Six protons and seven neutrons in the 0g9/2 shell with a delta force: bounds on the lowest I = 5/2, T = 1/2 level

Six protons and seven neutrons occupy one j = 9/2 orbit, a finite basis of 20 states, as in the simplest model of ⁹³Pd on a ⁸⁰Zr core. In MeV,
H = −2 n₀ − 0.52 n₁ − 0.48 n₂ − 0.22 n₃ − 0.25 n₄ − 0.18 n₅ − 0.15 n₆ − 0.2 n₇ − 0.08 n₈ − 0.36 n₉,
where n_J counts the pairs of angular momentum J = 0, …, 9 (isospin 1 for even J, 0 for odd). The pair energies are those of an attractive contact force whose spin-triplet strength is 0.5 times its singlet strength, scaled and rounded. Bound E, the lowest of the 45 levels with total spin I = 5/2 and isospin T = 1/2.

Bounds are rounded outwards (lower ones down, upper ones up), and the certificate's collected terms down. Gaps and percentages come from the printed numbers.

⟨H⟩ depends only on the mean n_J ≥ 0, so minimizing it under any conditions that every state obeys bounds E from below. There are 13·12/2 = 78 pairs, so E ≥ 78·(−2) = −156. Written as a sum over pairs, T² fixes Y = n₀ + n₂ + n₄ + n₆ + n₈ at T(T + 1)/2 + 3·13·11/8 = 54. Likewise I² fixes X = 2 n₁ + 6 n₂ + 12 n₃ + 20 n₄ + 30 n₅ + 42 n₆ + 56 n₇ + 72 n₈ + 90 n₉ at I(I + 1) + 13·11·j(j + 1) = 35/4 + 14157/4 = 3548. These sum rules give −79.63, at n₀ = 625/18, n₈ = 347/18 and n₉ = 24.

The square of the rank-k multipole operator (k = 2, …, 9) can't be negative. Recoupled into pairs, it is G_k = 13 + 2 Σ R_k(J) n_J ≥ 0, with R_k(J) = −10(−1)^J{9/2 9/2 J; 9/2 9/2 k} (a 6j symbol). The isovector one (k ≥ 1) is G′_k = 39 + 2 (Σ_(J even) − 3 Σ_(J odd)) R_k(J) n_J ≥ 0. The seven holes form pairs too. In a channel of w = 2J + 1 (singlet) or 3(2J + 1) (triplet) states, reordering the operators counts h_J = n_J + w(1 − 2·13/20) ≥ 0 of them, so n₀ ≥ 9/10, n₁ ≥ 9/10, n₂ ≥ 9/2, n₃ ≥ 21/10, n₄ ≥ 81/10, n₅ ≥ 33/10, n₆ ≥ 117/10, n₇ ≥ 9/2, n₈ ≥ 153/10 and n₉ ≥ 57/10. The SO(5) quasi-spin Casimir gives n₀ = [(13 − v)(13 − v)/4 + t(t + 1) − 3/4]/10 at seniority v and reduced isospin t. State counting allows (v, t) = (3, 3/2), (3, 1/2), (5, 3/2), (5, 1/2) and (7, 1/2), with n₀ = 14/5, 5/2, 19/10, 8/5 and 9/10, so n₀ ≤ 14/5.

Of these 28 inequalities the minimum violates 17. Each step imposes the violated one that raises the bound most. Only the closest runners-up are named, and bounds come from the unrounded minima.
1. Imposing n₀ ≤ 14/5 gives E ≥ −32.27, at n₀ = 14/5, n₂ ≈ 34.82, n₈ ≈ 16.38 and n₉ = 24. In its place, G₅ (which was −64) would give −44.31, G₉ (which was −56) would give −49.38 and G′₉ (which was −30) would give −51.76.
2. G₉ = 13 − (92378 n₀ − 75582 n₁ + 50388 n₂ − 27132 n₃ + 11628 n₄ − 3876 n₅ + 969 n₆ − 171 n₇ + 19 n₈ − n₉)/46189 is −30.6 there. Imposing G₉ ≥ 0 gives E ≥ −28.57, at n₀ = 14/5, n₁ ≈ 9.90, n₂ ≈ 21.62, n₈ ≈ 29.58 and n₉ ≈ 14.10. In its place, G′₁ (which was −131) would give −28.84, G′₃ (which was −49) would give −29.17 and n₅ ≥ 33/10 would give −30.48.
3. G′₉ = 39 − (92378 n₀ + 226746 n₁ + 50388 n₂ + 81396 n₃ + 11628 n₄ + 11628 n₅ + 969 n₆ + 513 n₇ + 19 n₈ + 3 n₉)/46189 is −38.8 there. Imposing G′₉ ≥ 0 gives E ≥ −26.48, at n₀ = 14/5, n₁ ≈ 3.97, n₂ ≈ 12.00, n₆ ≈ 38.56, n₈ ≈ 0.638 and n₉ ≈ 20.03. In its place, G′₂ (which was −36) would give −26.80.
4. G′₁ = 39 − (198 n₀ − 570 n₁ + 174 n₂ − 450 n₃ + 118 n₄ − 234 n₅ + 30 n₆ + 78 n₇ − 90 n₈ + 486 n₉)/99 is −74 there. Imposing G′₁ ≥ 0 gives E ≥ −23.92, at n₀ = 14/5, n₁ ≈ 3.55, n₂ ≈ 12.30, n₅ ≈ 8.28, n₆ ≈ 22.59, n₈ ≈ 16.31 and n₉ ≈ 12.17. In its place, G′₂ (which was −64) would give −24.95.
5. Imposing n₇ ≥ 9/2 gives E ≥ −23.71, at n₀ = 14/5, n₁ ≈ 3.68, n₂ ≈ 12.30, n₅ ≈ 5.54, n₆ ≈ 22.59, n₇ = 9/2, n₈ ≈ 16.31 and n₉ ≈ 10.28. In its place, G₅ (which was −7.1) would give −23.76.
6. G₃ = 13 − (6006 n₀ + 4550 n₁ + 2093 n₂ − 555 n₃ − 2429 n₄ − 2709 n₅ − 1120 n₆ + 1568 n₇ + 2940 n₈ − 1764 n₉)/3003 is −5.6 there. Imposing G₃ ≥ 0 gives E ≥ −23.32, at n₀ = 14/5, n₁ ≈ 4.29, n₂ ≈ 9.63, n₅ ≈ 4.64, n₆ ≈ 28.45, n₇ = 9/2, n₈ ≈ 13.11 and n₉ ≈ 10.57. In its place, n₃ ≥ 21/10 would give −23.63.
7. Imposing n₃ ≥ 21/10 gives E ≥ −23.23, at n₀ = 14/5, n₁ ≈ 3.63, n₂ ≈ 9.63, n₃ = 21/10, n₅ ≈ 2.88, n₆ ≈ 28.46, n₇ = 9/2, n₈ ≈ 13.11 and n₉ ≈ 10.89. In its place, G₅ (which was −2.4) would give −23.27.
8. Imposing n₅ ≥ 33/10 gives E ≥ −23.18, at n₀ = 14/5, n₁ ≈ 3.34, n₂ ≈ 9.91, n₃ = 21/10, n₅ = 33/10, n₆ ≈ 27.86, n₇ = 9/2, n₈ ≈ 13.44 and n₉ ≈ 10.76. In its place, G′₂ (which was −16) would give −23.19.
9. G′₂ = 39 + (66 n₀ − 174 n₁ + 43 n₂ − 69 n₃ + n₄ + 57 n₅ − 32 n₆ + 96 n₇ − 12 n₈ − 108 n₉)/33 is −12.8 there. Imposing G′₂ ≥ 0 gives E ≥ −23.15, at n₀ = 14/5, n₁ ≈ 3.34, n₂ ≈ 6.70, n₃ = 21/10, n₄ ≈ 15.53, n₅ = 33/10, n₆ ≈ 7.98, n₇ = 9/2, n₈ ≈ 20.98 and n₉ ≈ 10.76. In its place, n₄ ≥ 81/10 would give −23.16.
10. Imposing n₆ ≥ 117/10 gives E ≥ −23.11, at n₀ = 14/5, n₁ ≈ 3.12, n₂ ≈ 7.59, n₃ = 21/10, n₄ ≈ 12.27, n₅ ≈ 3.62, n₆ = 117/10, n₇ = 9/2, n₈ ≈ 19.65 and n₉ ≈ 10.65. In its place, G′₄ (which was −1.5) would give −23.14.
Now all 28 hold, and G₉, G′₉ and n₅ ≥ 33/10 are no longer tight. For a certificate, subtract the conditions with rounded multipliers, collect terms, and give all 78 pairs the lowest coefficient:
H ≥ H − 1.3564 (14/5 − n₀) − 0.049268 G′₁ − 0.13284 h₇ − 0.1028 G₃ − 0.080844 h₃ − 0.017187 G′₂ − 0.0094505 h₆ − 0.19336 (Y − 54) − 0.0049433 (X − 3548)
≥ 21.1323 − 0.5672 n₀ − 0.5672 n₁ − 0.5672 n₂ − 0.5672 n₃ − 0.5672 n₄ − 0.5672 n₅ − 0.5672 n₆ − 0.5672 n₇ − 0.5672 n₈ − 0.5672 n₉
≥ 21.1323 − 78·0.5672 ≥ −23.11.
Leaving out one group at a time, the linear program falls to −24.74 without seniority, to −23.65 without the odd-rank G_k, to −23.61 without the G′_k and to −23.41 without the hole pairs, and can spare the even-rank G_k.

Trial states in this sector bound E from above. One of greatest G₂, with n_J ≈ 1.53, 2.28, 7.97, 3.03, 11.07, 4.59, 13.33, 5.16, 20.09, 8.94, gives E ≤ −20.18. The best I = 5/2, T = 1/2 vector in 1,423 determinants (0.6 s), with n_J ≈ 2.74, 1.57, 6.68, 2.95, 10.34, 4.49, 15.94, 6.12, 18.31, 8.87, gives E ≤ −21.81. The best vector's excess of 1.30 MeV over −23.11 comes from the certificate's terms (multiplier times value in the unrounded state), led by 0.1028·3.48 for G₃ (28%), 0.049268·6.02 for G′₁ (23%), 0.017187·13.5 for G′₂ (18%), 0.13284·1.62 for h₇ (17%) and 1.3564·0.0604 for (14/5 − n₀) (6%).

For O of the form a†a†a† (T1) or a†a†a (T2), the three-body terms of O†O + OO† ≥ 0 cancel, which leaves 49 matrix conditions on the n_J, of size ≤ 10. Step 10 violates 23, above all T2 at rank 11/2 and isospin 1/2. That one implies −8 n₀ + 11 n₁ − 21 n₂ + 99 n₃ − 14 n₄ + 68 n₅ + 30 n₇ + 8 n₈ − 49 n₉ ≥ 0, where step 10 has −95, and this cut alone gives −23.00. With all 49, a minimum (uncertified) has n_J ≈ 2.80, 2.24, 7.71, 2.79, 10.80, 4.08, 13.25, 5.02, 19.44, 9.86.
conditions | E ≥ | gap | time
sum rules | −79.63 | 1726% | <1 ms
linear program | −23.11 | 39% | 5 ms
+ T1 | −23.11 | 39% | 40 ms
+ T2 | −22.62 | 24% | 0.1 s
Gaps to the upper bound are shares of the 3.35 MeV of binding below −18.46, the mean energy of all T = 1/2 states. So −22.62 ≤ E ≤ −21.81 MeV, with the lower bound from the T2 row, whose own certificate isn't printed.

Adding ⟨H⟩ ≤ −21.81 and extremizing each n_J encloses its mean in the true lowest state.
J | linear program | + T1, T2
0 | 1.84 to 2.80 | 2.22 to 2.80
1 | 0.90 to 3.99 | 1.01 to 3.02
2 | 4.50 to 10.75 | 4.79 to 8.82
3 | 2.10 to 6.24 | 2.10 to 5.14
4 | 8.10 to 16.70 | 8.10 to 15.27
5 | 3.30 to 7.11 | 3.30 to 5.77
6 | 11.70 to 22.32 | 11.70 to 21.19
7 | 4.50 to 9.92 | 4.57 to 8.27
8 | 15.30 to 21.83 | 15.64 to 20.72
9 | 7.43 to 10.70 | 7.87 to 9.96
An average state of this isospin has n₀ = 1.2, so the lowest one has at least 1.8 times as many J = 0 pairs.